Enclosing the natural occupation numbers of 3,4-dimethylenepyrrole

3,4-Dimethylenepyrrole, C₆H₇N, is the planar ring NH–CH–C(CH₂)–C(CH₂)–CH, numbered 1 to 5 in that order, with C6 on C3 and C7 on C4. The ring atoms lie on a circle in the yz plane, with z pointing from its centre to N1 and numbers increasing from +z towards +y, and outside bonds are radial (120° angles within substituents). Its bonds, and their symmetric copies, are N1–C2 = 1.35, C2–C3 = 1.44, C3–C4 = 1.51, C3–C6 = 1.36, N–H = 1.01 and C–H = 1.09 Å. Ĥ is the Coulomb Hamiltonian of 8 π electrons (42 more are frozen) in 7 orbitals: π₁² π₂² π₃² π₄² of Hartree–Fock (RHF) in cc-pVDZ, and the 3 virtual π combinations closest to the STO-3G space. Its rounded integrals define a finite-basis problem, not the continuum one. Energies are in mEh, with totals counted from E(RHF) = −285.624 Eh. The Fock levels are π₁ −580 (50% on N1), π₂ −407 (25% each on C3 and C4), π₃ −360, π₄ −199 (29% each on C2 and C5), π₅ 143 (24% each on C6 and C7), π₆ 327 (20% each on C2 and C5) and π₇ 425 (32% each on C3 and C4). Percentages are uncertified weights of orbitals on atoms and, below, of vectors in excitations i → a of the RHF determinant (only the largest are listed).

ψ is the lowest of 254 ¹A₁ states (in C₂v), and n₁ ≥ … ≥ n₇ are the eigenvalues of its spin-summed one-electron density matrix. Given sharp floors L under its energy and β under the next level, bound them from the energies E and occupations of trial states φ: configuration interaction truncated by excitation rank. Bounds are rounded outwards. Widths are taken from the printed bounds; other table entries, intermediate steps and diagnostics use unrounded values.

As an exception, sums of occupations come from their rounded bounds. The margin (±) from Weyl's inequality is rounded up.

The second ¹A₁ level (34% π₄² → π₅²), rounded down, is β = 133. A verified Cholesky factorization of Ĥ − β plus a rank-one term proves that only ψ lies below it (this step needs the whole matrix, and is not timed below). A converged Temple bound gives L ≈ −90.179. By Eckart, the angle between φ and ψ has sin²θ ≤ (E − L)/(β − L). Half of any orbital's occupation is a probability, sin²α, and no measurement separates two states by more than their angle, so α moves by at most θ. By min–max this holds for each n_k.

CISD lies 6.4457 above L, so θ ≤ arcsin √(6.4457/223.179) ≈ 0.1708. Its n₅ = 0.1516 has α = 0.2789, so ψ's lies between 2 sin²(0.2789 − θ) and 2 sin²(0.2789 + θ), in [0.023, 0.378]. Its n₄ = 1.8617 has α = 1.3047, so ψ's lies between 2 sin²(1.3047 − θ) and 2 sin²(1.3047 + θ), in [1.642, 1.982]. Weyl's inequality with the trace distance gives only n₅ = 0.1516 ± 0.340, which does not even prove it positive. The last column divides by the uncertified true n₅ = 0.182.
φ | dimension | ms to find φ | E − L | θ ≤ | true θ (uncertified) | n₄ of φ | of ψ | n₅ of φ | of ψ | width/n₅
RHF | 1 | <0.1 | 90.2 | 0.689 | 0.39 | 2 | [1.191, 2] | 0 | [0, 0.809] | 4.4
CISD | 49 | 0.3 | 6.45 | 0.171 | 0.078 | 1.8617 | [1.642, 1.982] | 0.1516 | [0.023, 0.378] | 2.0
CISDT | 131 | 0.6 | 5.64 | 0.160 | 0.071 | 1.8581 | [1.653, 1.976] | 0.1551 | [0.029, 0.366] | 1.9
CISDTQ | 218 | 2 | 0.0976 | 0.0210 | 0.0069 | 1.8323 | [1.808, 1.855] | 0.1819 | [0.158, 0.207] | 0.27
CISDTQ5 | 248 | 2 | 0.0759 | 0.0185 | 0.0058 | 1.8322 | [1.811, 1.853] | 0.1820 | [0.161, 0.204] | 0.24

With CISDTQ5's θ ≤ 0.0185:
occupation | φ's natural orbital | in φ | α | in ψ
n₁ | 96% π₁ | 1.9824 | 1.4767 | [1.974, 1.989]
n₂ | 96% π₂ | 1.9498 | 1.4116 | [1.937, 1.961]
n₃ | 94% π₃ | 1.9366 | 1.3917 | [1.922, 1.949]
n₄ | 94% π₄ | 1.8322 | 1.2769 | [1.811, 1.853]
n₅ | 100% π₅ | 0.1820 | 0.3064 | [0.161, 0.204]
n₆ | 100% π₆ | 0.0716 | 0.1904 | [0.058, 0.086]
n₇ | 100% π₇ | 0.0455 | 0.1514 | [0.035, 0.058]

The weak occupations, from n₅ on, add up to [0.254, 0.348], while 8 less the others gives [0.24, 0.36]. Between 0.02 and 1.98, a common rule for choosing active orbitals, lie n₂ to n₇, and n₁ remains undecided. Lowering L by 0.1 would widen n₅ to [0.151, 0.216], by 1 to [0.110, 0.270] and by 10 to [0.018, 0.487].